The spinless Salpeter equation for two quarks of mass 0.25 GeV in a Coulomb-plus-logarithmic potential

In the continuum in three dimensions (ħ = c = 1, r in GeV⁻¹), H = 2√(p² + 0.0625) + V(r), with V = −0.1/r + 0.6 ln r. Bound the lowest level E for ℓ = 0, 1 and 2. Gaps are relative to the kinetic energy, without the rest mass.

Bounds are rounded outwards (lower ones down, upper ones up). Gaps and other percentages come from the printed numbers.

Two local substitutes for the root give lower bounds. One is Herbst's inequality, which in the sector ℓ is |p| ≥ C/r with C = 2Γ(ℓ/2 + 1)²/Γ(ℓ/2 + ½)². It's applied after √(p² + 0.0625) ≥ s|p| + 0.25√(1 − s²) for any s in [0, 1]. The other uses that the square root is operator monotone: for any φ(r), 0.0625 + p² ≥ M = 0.0625 + φ′ + (2ℓ + 2)φ/r − φ², so H ≥ V + 2√M if M ≥ 0. From above, the root lies below each tangent (0.0625 + p² + μ²)/(2μ), which gives a Schrödinger operator, and Ritz's method can take it exactly in momentum space. All bounds are proved in interval arithmetic. Brackets show the gap to the best bound on the other side.

For ℓ = 0, where the kinetic energy is about 0.445 (uncertified):
- With C = 2/π and s = 0.85, V + 1.7C/r ≥ 0.8957, with its minimum at r ≈ 1.6, and the mass adds about 0.2634, so E ≥ 1.159 (80%).
- φ = 0.5/r gives M = 0.25/r² + 0.0625 and E ≥ 0.997 (116%), tightest at r ≈ 1.2.
- φ = 0.3/r + 0.176r e^(−0.2r) gives M = 0.21/r² + 0.0625 + 0.4224e^(−0.2r) − 0.0352r e^(−0.2r) − 0.030976r²e^(−0.4r) and E ≥ 1.407 (24%), tightest at r ≈ 1.0 and 6.1.
- φ = 0.027/r + 0.064r e^(−0.2r) + 0.249r/√(0.25 + r²) gives M = 0.026271/r² + 0.0625 + 0.188544e^(−0.2r) − 0.0128r e^(−0.2r) + 0.733554/√(0.25 + r²) − 0.004096r²e^(−0.4r) − 0.031872r²e^(−0.2r)/√(0.25 + r²) − 0.062001r²/(0.25 + r²) − 0.249r²/(0.25 + r²)^(3/2) and E ≥ 1.483 (6.9%), tightest at r ≈ 1.6 and 5.8.
- The best φ solves a Klein–Gordon problem: a validated node count shows 0.0625 + p² ≥ max(1.489 − V, 0)²/4, so E ≥ 1.489 (5.6%).
- The nonrelativistic tangent μ = 0.25 adds 0.5 to the level of p²/0.25 + V, at most 1.1687, so E ≤ 1.669 (40%).
- The tangent μ = 0.46 adds about 0.5959 to the level of p²/0.46 + V, at most 0.9760, so E ≤ 1.572 (19%).
- The radial function e^(−0.45r) has ⟨V⟩ ≈ 0.5719 and ⟨p²⟩ = 0.2025, so Jensen's inequality would put its kinetic term below 1.0296. Its momentum density, ∝ p²/(p² + 0.2025)⁴, gives about 0.9421, so E ≤ 1.514 (5.6%).
- Polynomials of 4, 6 and 8 terms times e^(−0.6r) give E ≤ 1.51390, 1.51389 and 1.51389 (1.0 s).
So 1.489 ≤ E ≤ 1.51389, a gap of 5.6%. The last Ritz step gained under 0.1% of that.

For ℓ = 1, where the kinetic energy is about 0.415 (uncertified):
- With C = π/2 and s = 0.84, V + 1.68C/r ≥ 1.4655, with its minimum at r ≈ 4.2, and the mass adds about 0.2713, so E ≥ 1.736 (43%).
- φ = 1.5/r gives M = 2.25/r² + 0.0625 and E ≥ 1.708 (50%), tightest at r ≈ 4.0.
- φ = 0.5/r + 0.087r e^(−0.1r) gives M = 1.25/r² + 0.0625 + 0.348e^(−0.1r) − 0.0087r e^(−0.1r) − 0.007569r²e^(−0.2r) and E ≥ 1.893 (5.3%), tightest at r ≈ 3.4 and 9.3.
- φ = 0.127/r + 0.0315r e^(−0.1r) + 0.2498r/√(4 + r²) gives M = 0.364871/r² + 0.0625 + 0.149499e^(−0.1r) − 0.00315r e^(−0.1r) − 0.00099225r²e^(−0.2r) + 1.1855508/√(4 + r²) − 0.0157374r²e^(−0.1r)/√(4 + r²) − 0.06240004r²/(4 + r²) − 0.2498r²/(4 + r²)^(3/2) and E ≥ 1.9070 (1.9%), tightest at r ≈ 3.6 and 7.6.
- The best φ gives E ≥ 1.9081 (1.7%).
- The nonrelativistic tangent μ = 0.25 adds 0.5 to the level of p²/0.25 + V, at most 1.54024, so E ≤ 2.0403 (32%).
- The tangent μ = 0.45 adds about 0.58889 to the level of p²/0.45 + V, at most 1.35922, so E ≤ 1.9482 (9.7%).
- The radial function r e^(−0.41r) has ⟨V⟩ ≈ 1.00224 and ⟨p²⟩ = 0.1681, so Jensen's inequality would put its kinetic term below 0.96042. Its momentum density, ∝ p⁴/(p² + 0.1681)⁶, gives about 0.91320, so E ≤ 1.9155 (1.8%).
- Polynomials of 4, 6 and 8 terms times r e^(−0.4r) give E ≤ 1.915087, 1.915058 and 1.915058 (1.3 s).
So 1.9081 ≤ E ≤ 1.915058, a gap of 1.7%. The last Ritz step gained under 0.1% of that.

For ℓ = 2, where the kinetic energy is about 0.405 (uncertified):
- With C = 8/π and s = 0.84, V + 1.68C/r ≥ 1.7644, with its minimum at r ≈ 7.0, and the mass adds about 0.2713, so E ≥ 2.035 (29%).
- φ = 2.5/r gives M = 6.25/r² + 0.0625 and E ≥ 2.024 (32%), tightest at r ≈ 6.8.
- φ = 0.3/r + 0.087r e^(−0.1r) gives M = 1.41/r² + 0.0625 + 0.5568e^(−0.1r) − 0.0087r e^(−0.1r) − 0.007569r²e^(−0.2r) and E ≥ 2.138 (4.0%), tightest at r ≈ 9.9.
- φ = 0.36/r + 0.044r e^(−0.1r) + 0.25r/(5 + r) gives M = 1.6704/r² + 0.0625 + 0.27632e^(−0.1r) − 0.0044r e^(−0.1r) − 0.001936r²e^(−0.2r) + 1.57/(5 + r) − 0.022r²e^(−0.1r)/(5 + r) − 0.25r/(5 + r)² − 0.0625r²/(5 + r)² and E ≥ 2.1468 (1.8%), tightest at r ≈ 10.
- The best φ gives E ≥ 2.1508 (0.84%).
- The nonrelativistic tangent μ = 0.25 adds 0.5 to the level of p²/0.25 + V, at most 1.76805, so E ≤ 2.2681 (29%).
- The tangent μ = 0.45 adds about 0.58889 to the level of p²/0.45 + V, at most 1.58859, so E ≤ 2.1775 (6.6%).
- The radial function r² e^(−0.4r) has ⟨V⟩ ≈ 1.24422 and ⟨p²⟩ = 0.16, so Jensen's inequality would put its kinetic term below 0.94340. Its momentum density, ∝ p⁶/(p² + 0.16)⁸, gives about 0.91040, so E ≤ 2.1547 (0.96%).
- Polynomials of 4, 6 and 8 terms times r² e^(−0.4r) give E ≤ 2.154192, 2.154182 and 2.154182 (1.8 s).
So 2.1508 ≤ E ≤ 2.154182, a gap of 0.84%. The last Ritz step gained under 0.1% of that.

The step from ℓ = 0 to ℓ = 1 is therefore between 0.394 and 0.427 GeV.